Diffusion coefficient of a lattice gas whose particles have two internal states

Each site of an infinite chain is empty (0) or holds one particle, in state X or Y. Strings of adjacent sites change at these rates, which add where two rules make the same change:
X0 ⇌ 0X: 2 both ways
Y0 ⇌ 0Y: 1 both ways
X ⇌ Y: 1/2 forward, 3/2 back
XY ⇌ YY: 1 forward, 3 back
YX ⇌ YY: 1 forward, 3 back
In equilibrium the sites are independent, and 0, X, Y have probabilities 3/7, 3/7, 1/7. Particles are conserved, so there is no gap: if nothing else is conserved, hydrodynamics predicts that a wave of small wave number k relaxes at the rate Dk². Bound the Green–Kubo coefficient D.

Bounds are rounded outwards (lower ones down, upper ones up). Percentages come from the printed bounds, and the one after “at least” is rounded down.

The density is 4/7, and the particle number's variance per site is χ = 12/49. By the Varadhan–Spohn formula, Dχ is the infimum of ΣPc(d + δG)². The sum is over the forward moves, of probability P, rate c and particle displacement d, and δG is the change in any weighted count G of local patterns. G = 0 gives Dχ ≤ (9/49)(2) + (3/49) = 3/7, so D ≤ 7/4.

Upper bounds. Let N count a pattern, with * for any site. Scaling one count optimally removes b²/A, where b = ΣPc·d·δG and A = ΣPc·δG². For G = N(XY) − N(YX), the flux Pc splits by (d, δG), apart from (0, 0), as (0, −1): 27/343, (0, 1): 27/343, (1, −2): 27/2401, (1, −1): 72/2401, (1, 0): 696/2401, (1, 1): 216/2401, (1, 2): 18/2401. The distinct gains from a pattern of up to 3 sites that contains no 0, alone or less its mirror image:
G | b | A | D ≤
N(XY) | 9/343 | 75/343 | 1.738
N(XXY) | 27/2401 | 0.1020 | 1.745
N(XYY) | 9/2401 | 0.09416 | 1.750
N(XY) − N(YX) | 18/343 | 846/2401 | 1.719
N(XXY) − N(YXX) | 54/2401 | 0.1724 | 1.739
N(XYY) − N(YYX) | 18/2401 | 0.1127 | 1.748
Together, N(XY) − N(YX), N(X*Y) − N(Y*X) and N(XYY) − N(YYX) have A = [[846/2401,−288/2401,0.06533], [−288/2401,972/2401,954/16807], [0.06533,954/16807,0.1127]] and b = (18/343, 0, 18/2401). The weights −A⁻¹b = (−0.185, −0.0650, 0.0732) remove b·A⁻¹b, and give D ≤ 1.713.

Lower bounds. Take other reversible rates a, of either sign, on the same moves, such that forward minus backward rates in a window equal h(window less its last site) − h(window less its first). Then ΣPa·δG = 0 for every G, and Cauchy–Schwarz gives Dχ ≥ (ΣPad)²/Σ(Pa²/c).
With each rule padded to 2 sites (an odd extra site goes on the right), take a = 6 for X0→0X (c = 2), 5 for Y0→0Y (c = 1), 1 for XY→YY (c = 3/2), −1 for YX→YY (c = 1), and otherwise 0. Here c counts only the rules as padded. Then h = 6[X] + 5[Y], where brackets test a pattern. So Dχ ≥ (69/49)²/(242/49), and D ≥ 1.639.
With each rule padded to 3 sites (an odd extra site goes on the right), take a = 14 for X00→0X0 (c = 2), 14 for X0X→0XX (c = 2), 14 for X0Y→0XY (c = 2), 9 for Y00→0Y0 (c = 1), 9 for Y0X→0YX (c = 1), 9 for Y0Y→0YY (c = 1), 1 for 0XX→0YX (c = 1/2), 1 for 0XY→0YY (c = 1/2), −1 for XX0→XY0 (c = 1/2), −2 for YX0→YY0 (c = 3/2), −1 for YXX→YYX (c = 3/2), −1 for YXY→YYY (c = 3/2), 1 for XY0→YY0 (c = 1), 1 for XYX→YYX (c = 1), 1 for XYY→YYY (c = 1), and otherwise 0. Here c counts only the rules as padded. Then h = 14[X*] − [XX] − [XY] + 9[Y*] + 3[YX] + 3[YY]. So Dχ ≥ (153/49)²/(8054/343), and D ≥ 1.695.

Optimizing over all patterns, or all such rates, within a window:
sites | independent choices of a | D ≥ | D ≤ | seconds
2 | 2 | 1.639 | 1.7181 | 0.01
3 | 4 | 1.695 | 1.7127 | 0.01
4 | 15 | 1.7032 | 1.7118 | 0.09
5 | 41 | 1.7092 | 1.7116 | 0.8
6 | 128 | 1.7102 | – | 1

So 1.7102 ≤ D ≤ 1.7116, a width of 0.082% of the upper bound. The uncorrelated estimate G = 0 is too high by at least 2.2%. With the same rates at other densities (a on 5 sites, G on 4):
density | bound from G = 0 | D ≥ | D ≤
4/31 | 1.750 | 1.739 | 1.741
4/13 | 1.750 | 1.725 | 1.728
4/5 | 1.750 | 1.697 | 1.700
12/13 | 1.750 | 1.691 | 1.694